Quantum Max Cut on a 3-regular graph with 8 vertices and 12 edges, with weights

On 8 qubits, hᵢⱼ = (1 − SWAPᵢⱼ)/2 projects on a singlet. Bound the top eigenvalue λ of Σ w hᵢⱼ over the 12 edges:
w = 2 on 4–5, 4–7, 5–6, 5–8, 6–7, 7–8
w = 1 on 1–2, 1–3, 1–6, 2–3, 2–8, 3–4

Bounds are rounded outwards (lower ones down, upper ones up). Percentages come from the printed bounds, and the share of λ that the matching achieves is rounded down.

Any state's score bounds λ from below. A maximum cut, {1,4,6,8} | {2,3,5,7}, misses 1–6, 2–3, and scores 16/2 as a product state. Singlets on the matching 1–2, 3–4, 5–6, 7–8 leave 1/4 on the other edges, and score 6 + 12/4 = 9.

From above, a star of d edges has Σh ≤ (d+1)/2, so the positive parts of 2⟨h⟩ − 1 form a fractional matching. Its dual, yᵢ + yⱼ ≥ w with y = 3/2 on {5,7} and 1/2 on {1,2,3,4,6,8}, gives λ ≤ (18 + 6)/2 = 12.

Squares of Hermitian operators are nonnegative, and expand by h² = h and {hᵢⱼ, hᵢₖ} = (hᵢⱼ + hᵢₖ − hⱼₖ)/2. Images are under the 12 symmetries generated by (1 2)(6 8), (5 7) and (1 3)(4 6).
  (2 − (h₄₅ + h₅₆ + h₅₈))² = 4 − 2(h₄₅ + h₅₆ + h₅₈) − 0.5(h₄₆ + h₄₈ + h₆₈), weight 3, 2 images
  (2 − (h₁₆ + h₅₆ + h₆₇))² = 4 − 2(h₁₆ + h₅₆ + h₆₇) − 0.5(h₁₅ + h₁₇ + h₅₇), weight 3, 3 images
  (3 − 2(h₁₂ + h₁₃ + h₂₃))² = 9 − 6(h₁₂ + h₁₃ + h₂₃), weight 1
The weighted sum is ≥ 0, with constant 2×3×4 + 3×3×4 + 9 = 69. Dropping non-edges, each coefficient of −h should reach 6w:
  1–2, 1–3, 2–3: 6
  1–6, 2–8, 3–4: 3×2 = 6
  4–5, 4–7, 5–6, 5–8, 6–7, 7–8: 2×3×2 = 12
So λ ≤ 69/6 = 11.5.

Diagonalization certifies 10.80010 ≤ λ ≤ 10.80011. Measured from the lower end, the stars are 11% off and these squares 6.5%. At level k of a hierarchy, a semidefinite program finds the best sum of squares of degree-k polynomials in Paulis or swaps:
  Pauli level 1 (7 moments): λ ≤ 15.2315, 41% off
  swap level 1 (37 moments): λ ≤ 10.9128, 1.0% off
  Pauli level 2 (37 moments): λ ≤ 10.8387, 0.36% off
  swap level 1 plus products of two edges (76 moments, 0.1 s): λ ≤ 10.80011, <0.001% off

Uncertified ⟨h⟩ at swap level 1 (in brackets, one of several top eigenstates, symmetrized), for one edge of each symmetry class: 0.50 (0.50) on 1–2, 0.54 (0.47) on 1–6, 0.65 (0.66) on 4–5. The relaxation puts 4.044 on the 10 pairs within {4…8}, where a total spin ≥ 1/2 allows (5 − 1)(5 + 3)/8 = 4. That constraint alone gives 10.8807, closing 28% of the gap.

Total spin 4 scores 0. For each lower total spin S, the top eigenvalue, and its bound from swap level 1 with ⟨hS²⟩ = S(S+1)⟨h⟩ imposed:
  S = 3, irrep [7,1], dimension 8 − 1 = 7: x/2 ≈ 5.236, where x² − 12x + 16 = 0; bound 5.237
  S = 2, irrep [6,2], dimension 28 − 8 = 20: x/2 ≈ 8.459, where x⁴ − 39x³ + 514x² − 2604x + 3864 = 0; bound 8.504
  S = 1, irrep [5,3], dimension 56 − 28 = 28: 10.211; bound 10.327
  S = 0, irrep [4,4], dimension 70 − 56 = 14: x/2 ≈ 10.800, where x³ − 42x² + 528x − 1887 = 0; bound 10.842
Only S = 0 has a bound reaching λ.

By the printed squares alone, the matching achieves 9/11.5 ≥ 78.2% of λ.